Barta bounds for the 7hδ level of AlN¹⁹⁺ at R = 0.8

An electron in ℝ³ has H = −½Δ − 13/r_A − 7/r_B in atomic units, with A and B fixed 0.8 apart. With ξ = (r_A+r_B)/0.8 and η = (r_B−r_A)/0.8, 7hδ is ρ²e^(2iφ)f(ξ)g(η), in cylindrical ρ and φ, where f has one node and g has 3 nodes. We enclose its energy E without any integral.

Bounds are rounded outwards (lower ones down, upper ones up). Gaps come from the printed bounds.

For E = −(25/8)p², 2r_Ar_B(H−E) acts on fg as the sum of
X = −(ξ²−1)∂² − 6ξ∂ + p²(ξ²−1) − 16ξ and Y = −(1−η²)∂² + 6η∂ + p²(1−η²) − 4.8η.
X's second eigenvalue α and Y's fourth β grow with p and cancel at 7hδ, so α + β ≥ 0 at some p proves E ≥ −(25/8)p². Barta's inequality, applied between the nodes, keeps them within the ranges of Xf/f and Yg/g for trial functions with the right numbers of nodes. These ratios have poles unless Xf and Yg vanish at the nodes.

From below, take p = 1.156, t = (ξ−1)/(ξ+1) in [0,1), and f = (ξ+1)^(3.921) e^(−1.156ξ)h(t). Then Xf/f has the term (2.312×6.921 − 16)ξ ≥ 0.001352, and the rest is −20.8284 − 23.2162t − [t(1−t)²h″ + (3 + 1.218t − 8.842t²)h′]/h. Put h = (t−0.6746)exp(∫v dt) with v ≈ 1.4154, which makes Xf vanish at 0.6746. That makes the rest
−20.6274 − 14.3496t + 13.6905t² − 2.0033t³,
whose turning and end values are −20.6274 at t = 0, −24.7414 at 0.60 and −23.2897 at 1. Adding the ξ term's 0.001352, α ≥ −24.741.
Put g = (η+0.524)(η−0.081)(η−0.631)exp(∫v dη) with v ≈ 0.4022 + 0.0952η − 0.0023η², which makes Yg vanish at −0.524, 0.081 and 0.631. Then Yg/g = 1.3363 − 4.8η − 1.3363η² − (1−η²)(0.2570 + 0.0721η + 0.0072η² − 0.0004η³ + (5×10⁻⁶)η⁴) + 6η(0.4022 + 0.0952η − 0.0023η²) − (−23.7097 − 2.4595η − 0.5704η² + 0.0136η³), the last bracket coming from differentiating the factor (η+0.524)(η−0.081)(η−0.631). That is
24.7890 + 0.0006η + 0.0551η² + 0.0454η³ + 0.0072η⁴ − 0.0004η⁵ + (5×10⁻⁶)η⁶,
whose turning and end values are 24.8058 at η = −1, 24.7890 at −0.01 and 24.8969 at 1. So β ≥ 24.789, α + β ≥ 0.048, and E ≥ −(25/8)(1.156)² ≥ −4.177. Here and below, coefficients are shown rounded, but each step and value uses the exact ones.

From above, take p = 1.07, and f = (ξ+1)^(4.47) e^(−1.07ξ)h(t). Then Xf/f has the term (2.14×7.47 − 16)ξ ≤ −0.0142, and the rest is −22.976 − 28.921t − [t(1−t)²h″ + (3 + 2.66t − 9.94t²)h′]/h. Put h = (t−0.72)exp(∫v dt) with v ≈ 2.105, which makes Xf vanish at 0.72. That makes the rest
−25.125 − 23.624t + 25.583t² − 4.433t³,
whose turning and end values are −25.125 at t = 0, −31.121 at 0.54 and −27.600 at 1. Adding the ξ term's −0.0142, α ≤ −25.13.
Put g = (η+0.52)(η−0.08)(η−0.63)exp(∫v dη) with v ≈ 0.390 + 0.032η + 0.091η², which makes Yg vanish at −0.52, 0.08 and 0.63. Then Yg/g = 1.145 − 4.8η − 1.145η² − (1−η²)(0.184 + 0.207η + 0.072η² + 0.006η³ + 0.008η⁴) + 6η(0.390 + 0.032η + 0.091η²) − (−23.986 − 1.928η − 0.225η² − 0.546η³)
= 24.947 − 0.739η − 0.618η² + 1.294η³ + 0.064η⁴ + 0.006η⁵ + 0.008η⁶,
whose turning and end values are 23.841 at η = −1, 25.079 at −0.31, 24.570 at 0.61 and 24.962 at 1. So β ≤ 25.08, α + β ≤ −0.05, and E ≤ −(25/8)(1.07)² ≤ −3.57.

At p = 1.156, α's floor −24.741 becomes −27.29 with the node 0.6746 at 0.6646 and −26.05 with the node 0.6746 at 0.6846. At p = 1.156, β's floor 24.789 becomes 20.65 with the node −0.524 at −0.574, 12.41 with the node −0.524 at −0.474, 15.83 with the node 0.081 at 0.031, 17.72 with the node 0.081 at 0.131, 9.67 with the node 0.631 at 0.581 and 19.22 with the node 0.631 at 0.681. Without (ξ+1)^(3.921), Xf/f would fall like −9.064ξ and give no bound.

Tuning p, the nodes and the polynomials in the two exponents, of the listed degrees in t and η, gives these bounds on E. It starts from a fit to the finite-difference results below. The slack is how far the floors lie under α and β at the true p.
degrees | lower | upper | gap/(−E) | slack under α, β | time
1, 3 | −4.17 | −3.74 | 10% | 0.2, 0.0004 | 0.1 s
1, 4 | −4.17 | −3.74 | 10% | 0.2, 6×10⁻⁵ | 0.1 s
2, 5 | −4.148 | −4.117 | 0.75% | 0.05, <10⁻⁶ | 0.1 s
2, 6 | −4.148 | −4.117 | 0.75% | 0.05, <10⁻⁶ | 0.1 s
3, 7 | −4.1427 | −4.1361 | 0.16% | 0.004, <10⁻⁶ | 0.1 s
4, 9 | −4.14234 | −4.14180 | 0.013% | 0.001, <10⁻⁶ | 0.1 s
5, 11 | −4.14220 | −4.14205 | 0.0036% | 0.0001, <10⁻⁶ | 0.4 s

Finite differences, uncertified, give E ≈ −4.14218 and α = −β ≈ −24.81, with f vanishing at t ≈ 0.677 and g vanishing at η ≈ −0.524, 0.081 and 0.630.